Bounds from closed walks for the Hubbard model on the dimerized chain at n = 1

Spin-½ electrons move on an infinite one-dimensional lattice with sites A and B in each cell. Each cell's bonds, with the far end's cell offset in brackets, are of two types:
  α (strong): A–B, with t = 1
  β (weak): B–A(1), with t = 0.3
Each site has two bonds.

  H = −Σ_bonds t T_ij + Σ_sites U d_i,

with T_ij = Σ_σ (c†_iσ c_jσ + h.c.), n_i = n_i↑ + n_i↓ and d_i = n_i↑ n_i↓. Here U = 6. There is n = 1 electron per site, and e is the ground-state energy per site. What do closed walks prove about e and ⟨d⟩?

Bounds are rounded outwards (lower ones down, upper ones up), and quadrature weights so that they add up to 1; a tiny safety margin can shift even round values. Gaps come from the printed bounds, as does the percentage after “at least”, which is rounded down.

The Langer–Mattis bound. The lattice is bipartite, with A on one side and B on the other, so averaging over particle–hole conjugation makes every ⟨n_iσ⟩ = ½. Then b_iσ = (2n_i,−σ − 1)c_iσ has {b, b†} = 1 and ⟨{c, b†}⟩ = 0, so c and b obey Pauli's principle as two orbitals would. Since d = (c†b + b†c)/4 + n_σ/2, H is quadratic in them apart from U/4 per site, and a level ε of the hopping matrix gives the block [[ε, 0.75], [0.75, 0]] for each spin. Filling the negative levels gives
  e ≥ 1.5 − avg √(ε² + 2.25),
where avg is the mean over that matrix's spectrum. The Fermi sea in a staggered magnetic field ±Δ has ⟨d_i⟩ = ¼ − m_i², m_i being its staggered shift of ⟨n_i↑⟩. With |U|m² ≥ 2Δm − Δ²/|U|,
  e ≤ 1.5 + Δ²/6 − avg √(ε² + Δ²).

At wave number k the levels solve ε² − 1.09 − 0.6 cos k = 0. Let w count the walks of j steps to each site, weighted by the product of their t. Then Σw², averaged over the start, is M_2j = avg ε^2j.
  From A (and likewise B), by j:
    1: 1 on B; 0.3 on B(−1). Σw² = 1.09.
    2: 1.09 on A; 0.3 on A(−1), A(1). Σw² = 1.3681.
    3: 1.18 on B; 0.627 on B(−1); 0.3 on B(1); 0.09 on B(−2). Σw² = 1.883629.
    4: 1.3681 on A; 0.654 on A(−1), A(1); 0.09 on A(−2), A(2). Σw² ≈ 2.7433.
    5: 1.5643 on B; 1.06443 on B(−1); 0.681 on B(1); 0.2862 on B(−2); 0.09 on B(2); 0.027 on B(−3). Σw² ≈ 4.1345.
Carried on to j = 6, this gives M_2 = 1.09, M_4 = 1.3681, M_6 = 1.883629, M_8 ≈ 2.7433, M_10 ≈ 4.1345 and M_12 ≈ 6.3691. Numbers marked ≈ are rounded from exact fractions, which the later steps use.

In x = ε², the square root has negative even derivatives and positive odd ones. So Gauss's quadrature overestimates its mean, and Radau's, with an extra node at x = 0, underestimates it.
  One Gauss node, at M_2: e ≥ 1.5 − √(1.09 + 2.25) ≥ −0.3276.
  One Radau node, at M_4/M_2 ≈ 1.2551 with weight M_2²/M_4 ≈ 0.86843, and Δ = 2.8: 1.5 + 98/75 − (0.13157) × 2.8 − (0.86843)√(1.2551 + 7.84) gives e ≤ −0.1807.
More nodes are zeros of the orthogonal polynomials P_(j+1) = εP_j − a_j P_(j−1), with a_j = 1.09, 18/109, 10081/10900, 981/10081, ≈0.99269, 90729/1000729. An equation with ≈ has rounded coefficients, and the nodes solve the exact one. Each sum is of weight × square root, and its bound is certified from unrounded values.
  Gauss, to M_6: 10000x² − 21800x + 10081 = 0 at 0.66574 and 1.51426; 0.50000 × 1.70755 + 0.50000 × 1.94017 ≈ 1.82386, so e ≥ −0.3239.
  Radau, to M_8, Δ = 2.8: x² − 2.2773x + 1.1302 ≈ 0 at 0.73086 and 1.54645; 0.01422 × 2.80000 + 0.53270 × 2.92760 + 0.45308 × 3.06373 ≈ 2.98746, so e ≤ −0.1807.
  Gauss, to M_10: x³ − 3.27x² + 3.2943x − 1.0007 ≈ 0 at 0.57038, 1.09000 and 1.60962; 0.33334 × 1.67940 + 0.33333 × 1.82757 + 0.33333 × 1.96459 ≈ 1.82385, so e ≥ −0.3239.
  Radau, to M_12, Δ = 2.8: x³ − 3.3607x² + 3.5008x − 1.1032 ≈ 0 at 0.593863, 1.146488 and 1.620313; 0.001321 × 2.800000 + 0.365810 × 2.904111 + 0.322243 × 2.997747 + 0.310626 × 3.075762 ≈ 2.987466, so e ≤ −0.1807.
Walks of 16, 24 or 32 steps give −0.3239 ≤ e ≤ −0.1807, in <0.1 s. By Radau's rule the lower formula is at most −0.3238.

Anderson's bound instead spreads one cell of H − μN over equivalent terms of an operator h on the sites A0 B0 A1 B1 A2 B2, numbered from 1, and takes its lowest level over all particle numbers. Sites are named by position, so B1 is site B of cell 1. The best weights, at μ = 2.998, round to
  h = −0.135(T_12 + T_56)/2 − 0.865 T_34 − 0.3(T_23 + T_45)/2 − 0.073(d_1 + d_6)/2 + 1.703(d_2 + d_5)/2 + 10.37(d_3 + d_4)/2 + 0.037(n_1 + n_6)/2 − 0.851(n_2 + n_5)/2 − 5.182(n_3 + n_4)/2.
With 0, 1, 2, … electrons the lowest levels are about 0.00, −3.46, −5.73, −6.17, −6.594, −6.606, −6.618, −6.606, −6.593, −6.17, −5.73, −3.46, 0.01. The proved minimum gives e ≥ [−6.6178 + 2.998 × 2]/2 = −0.3109.
Below, U varies, and the best bounds' gap is relative to |upper bound|.
U | Langer–Mattis | cluster | upper bound | gap
1.5 | −0.7169 | −0.7148 | −0.6476 | 10%
3 | −0.5246 | −0.5152 | −0.3566 | 44%
6 | −0.3239 | −0.3109 | −0.1807 | 72%
12 | −0.1758 | −0.1663 | −0.0907 | 83%
24 | −0.0901 | −0.0848 | −0.0453 | 87%
The cluster is better in every row. At large U the two formulas tend to −2.18/|U| and −1.09/|U|.

At U = 6, a matrix-product state of bond dimension 40 improves the upper bound to −0.3105, so at least 90% of the gap between the two 32-step bounds lies on the upper side. Thus −0.3109 ≤ e ≤ −0.3105. The lower bound comes from the cluster, as worked above. Since e is concave in U with slope ⟨d⟩, the chord to U = 12 gives ⟨d⟩ ≥ (−0.1663 + 0.3105)/6 ≥ 0.024, and that to U = 3 gives ⟨d⟩ ≤ (−0.3105 + 0.5152)/3 ≤ 0.069. Uncertified, the lower formula's slope is 0.044, and the best trial state has 0.043.